A Delsarte–Yudin test of the axes through an eigenspace embedding of the block graph of a Steiner system S(2, 3, 19) as a ground state of 1/r⁶ on ℝP³⁷

N = 57 undirected axes in ℝ³⁸ act as classical particles. Two at an angle θ have the distance r = sin θ. The energy E sums 1/r⁶ over all 1596 pairs, and E₀ is its minimum. The candidate is the axes through the vertices of the block graph of a Steiner system S(2, 3, 19), which is distance-regular with intersection array {24, 12; 1, 9}, projected on the eigenspace −3 of its adjacency matrix and normalized.

Bounds are rounded outwards (lower ones down, upper ones up). Unlike other decimals, differences from a bound (also as percentages) use its printed value.

A vertex has 24, 32 others at graph distances 1, 2. The eigenvalue equation for the inner products t_i at distance i reads 24t₁ = −3, 1 + 11t₁ + 12t₂ = −3t₁, so they are −1/8, 1/16. Their squares sum to 3/2 over all vertices, which confirms the dimension 57/(3/2) = 38. For axes these inner products are squared.

With t = cos²θ, a pair has f(t) = 1/(1 − t)³. The zonal polynomials of ℝP³⁷ are P₁ = (38t − 1)/37, P₂ = (560t² − 80t + 1)/481, P₃ = (28336t³ − 9240t² + 630t − 5)/19721, … Decimals are calculated from unrounded values, and then rounded.
t | partners n | f | P₁ | P₂ | P₃
1/256 | 32 | 1.0118109 | −109/4736 | 2851/1970176 | −0.00013581
1/64 | 24 | 262144/250047 | −13/1184 | −29/123136 | 0.00013671
So E/N = ½ Σ n f = 28.769521. The candidate's structure factors S_k = 1 + Σ n P_k are S₁ = 0, S₂ = 64071/61568, S₃ = 0.99893, so it's a 1-design. Any configuration's S_k are sums of squares, and for h = Σ c_k P_k,
2E/N = 57c₀ − h(1) + Σ n (f − h) + Σ_(k≥1) c_k S_k.
A bound needs h ≤ f and c₁, c₂, … ≥ 0.

Interpolating f at its own 1/256, 1/256, 1/64, 1/64 gives Newton coefficients 1.0118109, 3.0473364, 6.240698, 10.608058, and h = 1.0932673 + 4.0060884 P₁ + 8.1179237 P₂ + 7.3828877 P₃. It proves E₀/N ≥ 20.858, and misses the candidate by (c₂S₂ + c₃S₃)/2 ≈ 7.91.

With S₁ = 0 the 56 partners have the mean t = 1/112, so Jensen's inequality suggests a tangent nearby. At t = 1/100, f = 1.0306102 and f′ = 3.1230611, so the tangent is h = 1.0815654 + 3.0408752 P₁. The slack f − h = (10000/32019867)(t − 1/100)²(19867 − 26600t + 10000t²)/(1 − t)³ is nonnegative on [0, 1). Hence E₀/N ≥ (57c₀ − h(1))/2 ≈ (57 × 1.0815654 − 4.1224406)/2, and
28.76339 ≤ E₀/N ≤ 28.76953.

These bounds differ by 0.00614, which is 0.33% of the 1.86 saved over random positions. Of the slack, 60.5% comes from t = 1/256 and 39.5% from t = 1/64. The candidate is not a ground state: numerical descent reaches a verified E/N ≤ 28.76550, which is below the candidate's E/N by 0.00402, or 65% of the gap. So 28.76339 ≤ E₀/N ≤ 28.76550.